N–H stretches of propiolamide with 2 quanta

In propiolamide (SMILES C#CC(N)=O), take 2 N–H bonds that share their N atom, namely those of the NH₂ group, and no other motion. With Δrᵢ a bond's extension and Morse parameters a = (2.12, 2.11) Å⁻¹, let xᵢ = aᵢΔrᵢ ∈ ℝ, pᵢ = −i∂/∂xᵢ and yᵢ = 1 − exp(−xᵢ). Masses, angles and B3LYP/def2-SVP force constants, rounded, give in cm⁻¹

H = 80.6p₁² + 79.8p₂² − 5.35p₁p₂ + 41800y₁² + 41900y₂² − 620y₁y₂.

With eigenvalues E₀ ≤ E₁ ≤ … counted by multiplicity, enclose the cluster E₃ to E₅, in which the bonds share 2 quanta. All claims are about this model, not about experiment.

Bounds, including derived ones and the highest Ritz value, are rounded outwards (lower ones down, upper ones up), and the fraction paid for each cross term is rounded up. Percentages come from the printed numbers.

Uncoupled, the Morse levels are 3671.011(v + ½) − 80.6(v + ½)² for bond 1 and 3657.114(v + ½) − 79.8(v + ½)² for bond 2. In products of those states the cluster's diagonal energies are 10480.9 for |20⟩; 10628.6 for |11⟩; 10457.9 for |02⟩. Moving one quantum gives elements such as ⟨20|H|11⟩ = −95.2; for harmonic bonds 1 and 2 with a single quantum it would be −2.675·22.84 − 310/22.84 = −74.7, where 22.84 is the geometric mean of √(41800/80.6) and √(41900/79.8). The eigenvalues of this block are the usual local-mode estimate, and are not bounds.

To count levels, pay for each cross term out of its two squares (2|ab| ≤ a² + b²). That leaves 0.966 of the pᵢ² terms and 0.992 of the yᵢ² terms, so H is at least a sum of Morse oscillators with levels 3593.603(v + ½) − 77.8596(v + ½)² for bond 1 and 3579.999(v + ½) − 77.0868(v + ½)² for bond 2. It gives E₃ ≥ 10245.5, which is 143 too low. But it has just 6 states with at most 2 quanta, and the lowest of the others, |03⟩, proves E₆ ≥ 13363.

That is 2658 above the highest Ritz value in those 6 products, 10705.10, so Temple's inequality, with that Ritz vector's variance, gives E₅ ≥ 10702.19. For the other levels it would divide by spacings inside the cluster. Lehmann's method needs only the outer gap: if (H − λ)(H − 13363) is negative on a j-dimensional space, then E_(6−j) > λ. The table gives the distance between Lehmann's and Ritz's bounds before rounding, for three levels and for the widest in the cluster, which is also given relative to the cluster's spread of 316.

quanta in the basis | functions | E₀ | E₃ | E₅ | widest | widest/spread | time
≤ 2 | 6 | 0.019 | 2.3 | 2.9 | 2.9 | 0.92% | 20 ms
≤ 4 | 15 | 0.00014 | 0.44 | 0.16 | 0.44 | 0.14% | 20 ms
≤ 6 | 28 | 2.2×10⁻⁶ | 0.0069 | 0.0026 | 0.0069 | 0.0022% | 20 ms
≤ 8 | 45 | 1.3×10⁻⁷ | 0.00017 | 7.7×10⁻⁵ | 0.00017 | 5.4×10⁻⁵% | 30 ms

The best enclosures are 3623.36349 ≤ E₀ ≤ 3623.36350 and the following. The last column is the Ritz state's weight on products with all quanta in one bond, uncertified.

level | enclosure | block's eigenvalue | which is | weight
E₃ | [10388.1256, 10388.1259] | 10389.061 | too high | 0.76
E₄ | [10472.4015, 10472.4018] | 10473.51 | too high | 0.99
E₅ | [10703.7749, 10703.7751] | 10704.84 | too high | 0.24

The same calculation encloses the lower clusters. The lowest 2 levels of a cluster span [140.14, 140.15] with 1 quantum and [84.275, 84.277] with 2. So for these N–H bonds the span provably shrinks from 1 to 2 quanta.

Gaps and ratios use the printed bounds unless stated. Intermediate decimals and uncertified values are each rounded from full precision.